Ground-state bootstrap of a triangle of double wells

On the whole of ℝ³, with ħ = 1, H = ½(p_x² + p_y² + p_z²) + V and
  V = −(x² + y² + z²) + 0.25(x⁴ + y⁴ + z⁴) + 0.5(xy + xz + yz).
Bound the ground energy E₀ on both sides.

Bounds, including derived ones, are rounded outwards (lower ones down, upper ones up). Widths and growth factors come from the printed numbers.

Expanded, V = 0.25x⁴ + 0.25y⁴ + 0.25z⁴ − x² + 0.5xy + 0.5xz − y² + 0.5yz − z². The ground state is invariant under (x, y, z) → (−x, −y, −z), (y, z) → (z, y) and (x, y) → (y, x). The partial derivatives of V are
  V_x = x³ − 2x + 0.5y + 0.5z
  V_y = y³ + 0.5x − 2y + 0.5z
  V_z = z³ + 0.5x + 0.5y − 2z
Stationarity, ⟨[H, O]⟩ = 0, gives
  O = xp_x: ⟨p_x²⟩ = ⟨x⁴⟩ − 2⟨x²⟩ + 0.5⟨xy⟩ + 0.5⟨xz⟩
So E₀ = ⟨ε⟩, with ε = 0.75x⁴ + 0.75y⁴ + 0.75z⁴ − 2x² + xy + xz − 2y² + yz − 2z².

Every state has ⟨O†O⟩ ≥ 0, and the ground state also has ⟨O†[H, O]⟩ ≥ 0, as O cannot lower its energy. For O = ∂_x + W, with a polynomial W, these are ⟨P⟩ ≥ 0 and ⟨N⟩ ≥ 0, where
  P = xV_x + W² − W_x, N = ½V_xx − 2WV_x + 0.5|∇W|², and likewise in the other variables.

From below:
  O = ∂_x + 0.4x + 0.2y + 0.2z: P₁ = x⁴ − 1.84x² + 0.66xy + 0.66xz + 0.04y² + 0.08yz + 0.04z² − 0.4
  O = ∂_y + 0.2x + 0.4y + 0.2z: P₂ = y⁴ + 0.04x² + 0.66xy + 0.08xz − 1.84y² + 0.66yz + 0.04z² − 0.4
  O = ∂_z + 0.2x + 0.2y + 0.4z: P₃ = z⁴ + 0.04x² + 0.08xy + 0.66xz + 0.04y² + 0.66yz − 1.84z² − 0.4
  ε − 0.5P₁ − 0.5P₂ − 0.5P₃ = 0.25x⁴ + 0.25y⁴ + 0.25z⁴ − 1.12x² + 0.3xy + 0.3xz − 1.12y² + 0.3yz − 1.12z² + 0.6
This equals −4 + vᵀGv, where the positive pivots of G's Gaussian elimination show that it is a sum of squares:
  v = (z², yz, y², xz, xy, x², 1), G = [0.25, 0, −0.016, 0, −0.028, −0.016, −0.56; 0, 0.032, 0, 0.028, 0.028, −0.028, 0.15; −0.016, 0, 0.25, −0.028, 0, −0.016, −0.56; 0, 0.028, −0.028, 0.032, 0.028, 0, 0.15; −0.028, 0.028, 0, 0.028, 0.032, 0, 0.15; −0.016, −0.028, −0.016, 0, 0, 0.25, −0.56; −0.56, 0.15, −0.56, 0.15, 0.15, −0.56, 4.6], pivots ≈ 0.25, 0.032, 0.25, 0.0044, 0.0019, 0.090, 0.068
Hence E₀ ≥ −4.

From above:
  O = ∂_x + 1.3x + 0.1y + 0.1z: N₄ = −2.6x⁴ − 0.2x³y − 0.2x³z + 6.7x² − 0.9xy − 0.9xz − 0.1y² − 0.2yz − 0.1z² − 0.145
  O = ∂_y + 0.1x + 1.3y + 0.1z: N₅ = −0.2xy³ − 2.6y⁴ − 0.2y³z − 0.1x² − 0.9xy − 0.2xz + 6.7y² − 0.9yz − 0.1z² − 0.145
  O = ∂_z + 0.1x + 0.1y + 1.3z: N₆ = −0.2xz³ − 0.2yz³ − 2.6z⁴ − 0.1x² − 0.2xy − 0.9xz − 0.1y² − 0.9yz + 6.7z² − 0.145
  −ε − 0.32N₄ − 0.32N₅ − 0.32N₆ = 0.082x⁴ + 0.064x³y + 0.064x³z + 0.064xy³ + 0.064xz³ + 0.082y⁴ + 0.064y³z + 0.064yz³ + 0.082z⁴ − 0.08x² − 0.36xy − 0.36xz − 0.08y² − 0.36yz − 0.08z² + 0.1392
This equals −0.6 + vᵀGv:
  v = (z², yz, y², xz, xy, x², 1), G = [0.082, 0.032, −0.037, 0.032, −0.033, −0.037, −0.04; 0.032, 0.074, 0.032, 0.033, 0.033, −0.033, −0.18; −0.037, 0.032, 0.082, −0.033, 0.032, −0.037, −0.04; 0.032, 0.033, −0.033, 0.074, 0.033, 0.032, −0.18; −0.033, 0.033, 0.032, 0.033, 0.074, 0.032, −0.18; −0.037, −0.033, −0.037, 0.032, 0.032, 0.082, −0.04; −0.04, −0.18, −0.04, −0.18, −0.18, −0.04, 0.7392], pivots ≈ 0.082, 0.062, 0.030, 0.016, 0.0091, 0.0030, 0.045
Hence E₀ ≤ 0.6.

Give weight 1 to x, y and z and weight 2 to each momentum. Both conditions, for all O up to a total weight, and stationarity, for products of two such O, form a semidefinite program in the moments. Its least and greatest ⟨H⟩ bound E₀, and its duals are checked exactly. The width between the bounds is relative to the zero-point energy, E₀ − min V ≈ 2.71.

constraints | free moments | lower | upper | width | seconds
⟨V⟩ with position moments only | 6 | −4.2110 | none | — | 0.03
weight 2, without ⟨O†[H, O]⟩ ≥ 0 | 6 | −3.91 | none | — | 0.04
weight 2 (13 operators) | 6 | −3.91 | 0.35 | 1.6 | 0.06
weight 3 (32 operators) | 15 | −1.75 | −0.48 | 0.47 | 0.1
weight 4 (71 operators) | 29 | −1.520 | −1.15 | 0.14 | 0.6
weight 5 (140 operators) | 54 | −1.50495 | −1.39 | 0.042 | 4
weight 6 (259 operators) | 92 | −1.504137 | −1.486 | 0.0067 | 32

Trial states give E₀ ≤ −1.31 (Hartree product) and E₀ ≤ −1.504104 (34 oscillator states a variable). The bootstrap's upper bound passes the first at weight 5.

With constraints left out at weight 5, each bound's distance from the opposite end of the best interval, [−1.504137, −1.504104], grows by the factor in brackets:

restriction | lower | upper
no product of two momenta | −1.521 (×20) | −1.21 (×2.6)
no O above weight 2 mixes variables | −1.576 (×85) | −1.13 (×3.3)
no O above weight 2 mixes three variables | −1.5058 (×2.0) | −1.38 (×1.1)
⟨O†O⟩ only without momenta | −1.538 (×40) | −1.29 (×1.9)
⟨O†[H, O]⟩ ≥ 0 only to weight 4, stationarity kept | −1.520 (×19) | −1.15 (×3.1)

The same constraints bound other means. The further columns are uncertified.

mean of | certified at weight 5 | a loose optimum at weight 2, without ⟨O†[H, O]⟩ ≥ 0 | Hartree product state
x² | [1.637, 1.734] | 2.43 | 2.19
xy | [−0.652, −0.602] | −0.91 | −1.31
x⁴ | [4.51, 4.87] | 5.96 | 6.71
p_x² | [0.63, 0.76] | 0.19 | 1.01

O = y − z − 0.01x²y + 0.01x²z + 0.03xy² − 0.03xz² − 0.06y³ + 0.04y²z − 0.04yz² + 0.06z³ has zero mean, ⟨O[H, O]⟩ ≤ 0.4047 and ⟨O²⟩ ≥ 2.4458, so E₁ − E₀ ≤ 0.166 (diagonalization gives 0.139). The variance of x is at least 1.637, so the dipole sum rule makes its polarizability at least 4 × 1.637² ≥ 10.719. The harmonic approximation min V + ½Σω, with min V ≈ −4.211 and ω ≈ 1.94, 2.12, 2.61, gives −0.876, which is provably too high.